Three electrons on a sphere around a monopole

Three electrons move on a continuous sphere of radius R = 5 bohr, pierced evenly by two flux quanta (all Landau levels, no Zeeman term). In units of R and ħ²/mR², and with kinetic momenta π, H = Σ½πᵢ² + ΣV over three pairs, with V = 5/r along the chord r. E is the lowest level with S = 3/2, L = 0.

Bounds are rounded outwards (lower ones down, upper ones up); a tiny safety margin can shift even round values. Gaps come from the printed numbers.

Shells l = 1, 2, 3, 4, … have energies 0.5, 2.5, 5.5, 9.5, … This symmetry first occurs in the configuration (1)³, and has 1, 1, 1, 1, 1, 1, 1, … multiplets at kinetic energies 1.5, 5.5, 8.5, 10.5, 11.5, 15.5, 16.5, … So r ≤ 2 gives E ≥ 1.5 + 3 × 2.5 = 9.

In Legendre polynomials 1/r = ΣPₖ and r = 4/3 − (4/5)P₁ − (4/21)P₂ − (4/45)P₃ − … By exchange symmetry and angular momentum J, that state and the first of some other symmetries have these numbers of pairs.
pair | J | ⟨1/r⟩ = ⟨P₀⟩ + ⟨P₁⟩ + … | ⟨r⟩ | S = 3/2, L = 0 | S = 1/2, L = 1 | S = 1/2, L = 2 | S = 1/2, L = 0
(1)², antisymmetric | 1 | 1 − 1/4 − 1/20 = 7/10 | 54/35 | 3 | 3/2 | 3/2 | 0
(1)², symmetric | 0 | 1 − 1/2 + 1/10 = 3/5 | 12/7 | 0 | 2/3 | 0 | 0
(1)², symmetric | 2 | 1 + 1/4 + 1/100 = 63/50 | 198/175 | 0 | 5/6 | 3/2 | 1
(1)(2), antisymmetric | 1 | 1 − 3/10 + 1/10 − 3/35 = 5/7 | 164/105 | 0 | 0 | 0 | 3/2
(1)(2), symmetric | 1 | 1 − 1/5 − 1/5 + 3/35 = 24/35 | 32/21 | 0 | 0 | 0 | 1/2
For S = 3/2, L = 0, first order is 1.5 + 5 × (2.1000), so E ≤ 12.001. Bazley's V ≥ Π(ΠV⁻¹Π)⁻¹Π, with Π projecting on this configuration, puts 1/⟨r⟩ for ⟨1/r⟩, giving 1.5 + 5 × (1.9444) ≈ 11.222, but the untouched levels start at 5.5, so only that much is proved.

Projecting V + c on all products under a kinetic cut leaves the others above cut − 3c. For example 1/(V + 11.6) ≈ 0.0629 − 0.0131P₁ − 0.00867P₂ − 0.00618P₃ − … Against Rayleigh–Ritz there, relative to the Coulomb shift 10.1:
cut | multiplets | c | lower | upper | gap | time
8.5 | 2 | 0 | 8.500 | 11.694 | 32% | 30 ms
16.5 | 6 | 1.6 | 11.5808 | 11.5894 | 0.085% | 60 ms
26.5 | 13 | 4.9 | 11.5839 | 11.5870 | 0.031% | 0.19 s
46.5 | 28 | 11.6 | 11.58518 | 11.58617 | 0.0098% | 6.1 s (with set-up for all rows)
At the last cut c = 0 would give 11.58443. Altogether 11.58518 ≤ E ≤ 11.58617. In the trial state's main configurations, the projected (and trial) state has weight 0.941 (0.941) in (1)³, 0.049 (0.049) in (1)(2)², 0.007 (0.007) in (1)(2)(3), 0.001 (0.001) in (2)²(3) and 0.001 (0.001) in (1)(3)², and its pairs average P₁ ≈ −0.326 (−0.326), P₂ ≈ −0.058 (−0.058) and P₃ ≈ 0.037 (0.037).

The same method encloses those other symmetries' lowest levels.
symmetry | first in | first order | lowest level | against E
S = 1/2, L = 1 | (1)³ | 1.5 + 5 × (1.0500 + 0.4000 + 1.0500) ≈ 14.000 | [12.0548, 12.0611] | 0.46863 to 0.47592 above
S = 1/2, L = 2 | (1)³ | 1.5 + 5 × (1.0500 + 1.8900) ≈ 16.200 | [12.7194, 12.7288] | 1.13323 to 1.14362 above
S = 1/2, L = 0 | (1)²(2) | 3.5 + 5 × (1.2600 + 1.0714 + 0.3429) ≈ 16.872 | [14.794, 14.811] | 3.20783 to 3.22582 above